Weighted Anderson clusters for a spin-½ Heisenberg strip with three sites, two triangles and one pendant spin per cell

Each cell n ∈ ℤ has spins aₙ, bₙ and cₙ of length ½ (ħ = 1), and

H = Σₙ [aₙ·bₙ + aₙ·cₙ + cₙ·aₙ₊₁ + 2 aₙ·aₙ₊₁ + cₙ·cₙ₊₁].

Bound the ground-state energy per cell, e, by sharing each coupling among its copies in a finite cluster, equally and then optimally.

Gaps come from the printed, rounded bounds.

If the translates of K add up to H, then e is at least K's lowest level. All bounds are verified and rounded outwards. On the consecutive sites c₁, a₂, b₂, c₂, a₃ (written c₁…a₃), equal shares give

K = a₂·b₂ + a₂·c₂ + (1/2) (c₁·a₂ + c₂·a₃) + 2 a₂·a₃ + c₁·c₂.

The sectors of K begin at −2.370 for total spin ½ (5 multiplets), −1.504 for 3/2 (4) and 1.5 for 5/2 (1). So e ≥ −2.370.

On a₁…a₃, equal shares give

K = (1/2) (a₁·b₁ + a₂·b₂ + a₁·c₁ + a₂·c₂ + c₁·a₂ + c₂·a₃) + a₁·a₂ + a₂·a₃ + c₁·c₂.

The sectors of K begin at −2.136 for total spin ½ (14 multiplets), −1.797 for 3/2 (14), −0.698 for 5/2 (6) and 1.5 for 7/2 (1). So e ≥ −2.136.

The lowest multiplet has ⟨a₁·b₁⟩ = −0.62 and ⟨a₂·b₂⟩ = −0.25; ⟨a₁·c₁⟩ = −0.07 and ⟨a₂·c₂⟩ = 0.04; ⟨c₁·a₂⟩ = −0.056 and ⟨c₂·a₃⟩ = −0.096; ⟨a₁·a₂⟩ = −0.32 and ⟨a₂·a₃⟩ = −0.56. To first order, moving part of a positive coupling to a copy with a higher mean raises the level. Optimizing and rounding gives

K = a₂·b₂ + a₂·c₂ + c₁·a₂ + a₁·a₂ + a₂·a₃ + c₁·c₂.

The sectors of K begin at −2 for total spin ½, −2 for 3/2, −1.5 for 5/2 and 1.5 for 7/2. So e ≥ −2. These shares leave b₁ out altogether.

Matrix-product states of bond dimension χ give e ≤ −1.416 (χ = 2), −1.577 (χ = 4), −1.610 (χ = 8), −1.628 (χ = 16), −1.639 (χ = 32) and −1.640 (χ = 48). For 12 of the 26 clusters tried, picked by their results, the table has the lower bound with equal shares, that level's total spin, and the bound with optimized shares. A gap is the distance to −1.640 as a fraction of |e| ≈ 1.640.

cluster | spins | states | equal shares | total spin | gap | optimized | gap | time
c₁…a₃ | 5 | 32 | −2.370 | ½ | 45% | −2.367 | 44% | 0.02 s
b₁…a₃ | 6 | 64 | −2.370 | degenerate | 45% | −2.367 | 44% | 0.02 s
a₁…a₃ | 7 | 128 | −2.136 | ½ | 30% | −2 | 22% | 0.06 s
c₁…a₄ | 8 | 256 | −1.915 | 0 | 17% | −1.790 | 9.1% | 0.1 s
a₁…c₃ | 9 | 512 | −1.879 | ½ | 15% | −1.790 | 9.1% | 0.2 s
a₁…a₄ | 10 | 1024 | −1.883 | 0 | 15% | −1.765 | 7.6% | 0.4 s
a₁…b₄ | 11 | 2048 | −1.838 | ½ | 12% | −1.764 | 7.6% | 0.4 s
b₁…c₄ | 11 | 2048 | −1.898 | ½ | 16% | −1.779 | 8.5% | 0.9 s
c₁…a₅ | 11 | 2048 | −1.860 | ½ | 13% | −1.753 | 6.9% | 0.6 s
a₁…c₄ | 12 | 4096 | −1.852 | 0 | 13% | −1.752 | 6.8% | 2 s
a₁…a₅ | 13 | 8192 | −1.844 | ½ | 12% | −1.724 | 5.1% | 3 s
c₁…a₆ | 14 | 16384 | −1.794 | 0 | 9.4% | −1.702 | 3.8% | 8 s

So −1.702 ≤ e ≤ −1.640. The lower bound comes from the row c₁…a₆, by a separate certificate that is not printed. Optimized, c₁…a₄ already beats the −1.794 of 14 spins with equal shares. On c₁…a₅ optimizing gains 0.107. With the rest kept equal, reweighting aₙ·bₙ, aₙ·cₙ, cₙ·aₙ₊₁ and cₙ·cₙ₊₁ alone recovers 62% of the unrounded gain; aₙ·aₙ₊₁ alone, 29% (separate gains need not add up).

On c₁…a₆, the rounded shares below, listed from left to right, prove e ≥ −1.704. This cluster's −1.702 in the table above uses the shares before rounding. At the optimum, some state of the lowest level gives all copies of a term one mean. The means are uncertified.

term | copies' means at equal shares | new shares | common mean at the optimum | trial state
aₙ·bₙ | −0.53, −0.43, −0.48, −0.34 | 0.01, 0.32, 0.37, 0.3 | −0.418 | −0.455
aₙ·cₙ | 0.01, −0.01, −0.02, 0.11 | 0.13, 0.34, 0.34, 0.19 | −0.052 | −0.045
cₙ·aₙ₊₁ | −0.13, −0.06, −0.11, −0.09, −0.25 | 0.04, 0.27, 0.35, 0.29, 0.05 | −0.036 | −0.045
aₙ·aₙ₊₁ | −0.41, −0.32, −0.30, −0.52 | 0.31, 0.71, 0.69, 0.29 | −0.374 | −0.337
cₙ·cₙ₊₁ | −0.51, −0.42, −0.35, −0.58 | 0.15, 0.33, 0.35, 0.17 | −0.448 | −0.422

Periodic rings have the uncertified energies per cell −1.4586 for 3 cells (above [−1.702, −1.640]), −1.7239 for 4 (below) and −1.5965 for 5 (above).

With coupling J on aₙ·bₙ, aₙ·cₙ, cₙ·aₙ₊₁ and cₙ·cₙ₊₁, the cluster a₁…a₃ has these rounded best shares. The upper bounds use χ ≤ 16.

J | equal-share bound | shares of aₙ·bₙ | aₙ·cₙ | cₙ·aₙ₊₁ | aₙ·aₙ₊₁ | e ≥ | e ≤
0.25 | −1.262 | 0, 0.25 | 0, 0.25 | 0.25, 0 | 1, 1 | −1.219 | −1.029
0.5 | −1.539 | 0, 0.5 | 0, 0.5 | 0.5, 0 | 1, 1 | −1.458 | −1.202
1.5 | −2.790 | 0.25, 1.25 | 0, 1.5 | 1.5, 0 | 1, 1 | −2.617 | −2.153
2 | −3.496 | 0.25, 1.75 | 0, 2 | 2, 0 | 1, 1 | −3.270 | −2.724